Ten neutrons in the 0j15/2 shell with a Gaussian force: bounds on the ground state

Ten neutrons occupy one j = 15/2 orbit, a finite basis of 16 states. In MeV,
H = −2 n₀ − 1.28 n₂ − 0.71 n₄ − 0.44 n₆ − 0.31 n₈ − 0.22 n₁₀ − 0.17 n₁₂ − 0.14 n₁₄,
where n_J counts the pairs of angular momentum J = 0, 2, …, 14. The pair energies come, scaled and rounded, from an attraction ∝ exp(−r²/μ²) that acts only in even partial waves, with μ = 1 in units of the oscillator length. Bound E, the lowest of the 338 levels with any total spin I.

Bounds are rounded outwards (lower ones down, upper ones up), and the certificate's collected terms down. Gaps and percentages come from the printed numbers.

⟨H⟩ depends only on the mean n_J ≥ 0, so minimizing it under any conditions that every state obeys bounds E from below. There are 10·9/2 = 45 pairs, so E ≥ 45·(−2) = −90. That minimum has n₀ = 45.

The square of the rank-k multipole operator (k = 1, …, 15) can't be negative. Recoupled into pairs, it is G_k = 10 + 2 Σ R_k(J) n_J ≥ 0, with R_k(J) = −16{15/2 15/2 J; 15/2 15/2 k} (a 6j symbol). The six holes form pairs too. In a channel of w = 2J + 1 states, reordering the operators counts h_J = n_J + w(1 − 2·10/16) ≥ 0 of them, so n₀ ≥ 1/4, n₂ ≥ 5/4, n₄ ≥ 9/4, n₆ ≥ 13/4, n₈ ≥ 17/4, n₁₀ ≥ 21/4, n₁₂ ≥ 25/4 and n₁₄ ≥ 29/4. With v particles unpaired (the seniority), the quasi-spin Casimir gives n₀ = (10 − v)(8 − v)/32. The levels divide into 1 with v = 0, 7 with v = 2, 78 with v = 4 and 252 with v = 6, so n₀ ≤ 5/2.

Of these 24 inequalities the minimum violates 16. Each step imposes the violated one that raises the bound most. Only the closest runners-up are named, and bounds come from the unrounded minima.
1. G₁₅ ≈ 10 − 2 n₀ − 1.3725 n₂ − 0.5635 n₄ − 0.1342 n₆ − 0.0175 n₈ − 0.0011 n₁₀ − 3×10⁻⁵ n₁₂ − 2×10⁻⁷ n₁₄ is −80 there. Imposing G₁₅ ≥ 0 gives E ≥ −23.114, at n₀ ≈ 2.12 and n₆ ≈ 42.88. In its place, G₃ (which was −80) would give −43.522, G₁ (which was −80) would give −44.829 and G₅ (which was −80) would give −51.711.
2. G₁ = 10 − (510 n₀ + 486 n₂ + 430 n₄ + 342 n₆ + 222 n₈ + 70 n₁₀ − 114 n₁₂ − 330 n₁₄)/255 is −52 there. Imposing G₁ ≥ 0 gives E ≥ −19.358, at n₀ ≈ 3.56, n₆ ≈ 21.44 and n₁₄ ≈ 20.00. In its place, G₁₃ (which was −27) would give −21.067, n₁₄ ≥ 29/4 would give −21.752 and G₇ (which was −21) would give −22.036.
3. G₁₃ ≈ 10 − 2 n₀ + 0.4471 n₂ + 0.474 n₄ − 0.7567 n₆ − 0.5047 n₈ − 0.0927 n₁₀ − 0.0054 n₁₂ − 0.0001 n₁₄ is −13.3 there. Imposing G₁₃ ≥ 0 gives E ≥ −18.528, at n₀ ≈ 2.64, n₄ ≈ 7.84, n₈ ≈ 16.70 and n₁₄ ≈ 17.81. In its place, n₀ ≤ 5/2 would give −19.028.
4. Imposing n₁₂ ≥ 25/4 gives E ≥ −18.414, at n₀ ≈ 2.88, n₄ ≈ 7.06, n₈ ≈ 14.97, n₁₂ = 25/4 and n₁₄ ≈ 13.84. In its place, G₄ (which was −8.3) would give −18.426.
5. Imposing n₂ ≥ 5/4 gives E ≥ −18.331, at n₀ ≈ 2.49, n₂ = 5/4, n₄ ≈ 5.37, n₈ ≈ 16.04, n₁₂ = 25/4 and n₁₄ ≈ 13.59. In its place, n₁₀ ≥ 21/4 would give −18.331.
6. Imposing n₁₀ ≥ 21/4 gives E ≥ −18.247, at n₀ ≈ 2.77, n₂ = 5/4, n₄ ≈ 4.45, n₈ ≈ 13.08, n₁₀ = 21/4, n₁₂ = 25/4 and n₁₄ ≈ 11.95. In its place, G₅ (which was −8.1) would give −18.308.
7. G₅ = 10 − (25194 n₀ + 9386 n₂ − 8758 n₄ − 7462 n₆ + 6738 n₈ + 4914 n₁₀ − 9438 n₁₂ + 11154 n₁₄)/12597 is −8.32 there. Imposing G₅ ≥ 0 gives E ≥ −18.224, at n₀ ≈ 2.29, n₂ = 5/4, n₄ ≈ 4.77, n₆ ≈ 6.83, n₈ ≈ 5.05, n₁₀ = 21/4, n₁₂ = 25/4 and n₁₄ ≈ 13.31. In its place, G₁₁ (which was −4.3) would give −18.231.
8. G₇ ≈ 10 − 2 n₀ + 0.0706 n₂ + 0.7365 n₄ − 0.6279 n₆ + 0.0953 n₈ + 0.3192 n₁₀ − 0.4519 n₁₂ − 0.3395 n₁₄ is −0.45 there. Imposing G₇ ≥ 0 gives E ≥ −18.201, at n₀ ≈ 2.2486, n₂ = 5/4, n₄ ≈ 4.9949, n₆ ≈ 6.5288, n₈ ≈ 5.1769, n₁₀ = 21/4, n₁₂ = 25/4 and n₁₄ ≈ 13.3007.
9. G₃ = 10 − (881790 n₀ + 642694 n₂ + 194470 n₄ − 236642 n₆ − 400722 n₈ − 164970 n₁₀ + 294294 n₁₂ + 248430 n₁₄)/440895 is −0.0150 there. Imposing G₃ ≥ 0 gives E ≥ −18.197, at n₀ = 5/2, n₂ = 5/4, n₄ ≈ 4.45, n₆ ≈ 4.86, n₈ ≈ 6.86, n₁₀ = 21/4, n₁₂ ≈ 8.10 and n₁₄ ≈ 11.74.
Now all 24 hold, and n₁₂ ≥ 25/4 is no longer tight. For a certificate, subtract the conditions with rounded multipliers, collect terms, and give all 45 pairs the lowest coefficient:
H ≥ H − 0.0452 G₁₅ − 0.3143 G₁ − 0.1215 h₂ − 0.009214 h₁₀ − 0.1683 G₅ − 0.08522 G₇ − 0.282 G₃
≥ −8.74996 − 0.20996 n₀ − 0.20999 n₂ − 0.20993 n₄ − 0.20996 n₆ − 0.20999 n₈ − 0.20996 n₁₀ − 0.20986 n₁₂ − 0.20990 n₁₄
≥ −8.74996 − 45·0.20999 ≥ −18.200. The unrounded certificate, which isn't printed, proves the stronger −18.197.
Leaving out one group at a time, the linear program falls to −29.900 without the odd-rank G_k and to −18.287 without the hole pairs, and can spare seniority or the even-rank G_k.

Trial states in this sector bound E from above. The one of seniority 0, with n_J ≈ 2.50, 1.79, 3.21, 4.64, 6.07, 7.50, 8.93, 10.36, gives E ≤ −18.110. The best vector in 338 determinants (30 ms), with n_J ≈ 2.50, 1.74, 3.31, 4.69, 6.07, 7.38, 8.84, 10.47, gives E ≤ −18.1138. The best vector's excess of 0.0862 MeV over −18.200 comes from the certificate's terms (multiplier times value in the unrounded state), led by 0.1215·0.495 for h₂ (70%) and 0.009214·2.13 for h₁₀ (23%).

For O of the form a†a†a† (T1) or a†a†a (T2), the three-body terms of O†O + OO† ≥ 0 cancel, which leaves 40 matrix conditions on the n_J, of size ≤ 8. Step 9 violates 19, above all T2 at rank 7/2. That one implies −68 n₀ + 66 n₂ + 57 n₄ − 33 n₆ + 5 n₈ + 83 n₁₀ − 12 n₁₂ − 40 n₁₄ ≥ 0, where step 9 has −91, and this cut alone gives −18.182. With all 40, a minimum (uncertified) has n_J ≈ 2.50, 1.73, 3.34, 4.69, 6.09, 7.32, 8.81, 10.51.
conditions | E ≥ | gap | time
sum rules | −90.000 | 1998% | <1 ms
linear program | −18.197 | 2.3% | 3 ms
+ T1 | −18.194 | 2.2% | 30 ms
+ T2 | −18.1150 | 0.033% | 70 ms
Gaps to the upper bound are shares of the 3.5975 MeV of binding below −14.5163, the mean energy of all states. So −18.1150 ≤ E ≤ −18.1138 MeV, with the lower bound from the T2 row, whose own certificate isn't printed.

For neighbouring particle numbers, the two lower bounds and the upper one are:
neutrons | levels | linear program | + T1, T2 | E ≤
8 | 526 | −13.04 | −12.88 | −12.87
9 | 468 | −15.43 | −15.10 | −14.49
10 | 338 | −18.20 | −18.12 | −18.11
11 | 190 | −21.00 | −20.75 | −20.14
12 | 86 | −24.20 | −24.17 | −24.16
The second difference E(9) + E(11) − 2E(10) is therefore between 0.37 and 1.61 MeV. So E(10) lies below the mean of its neighbours.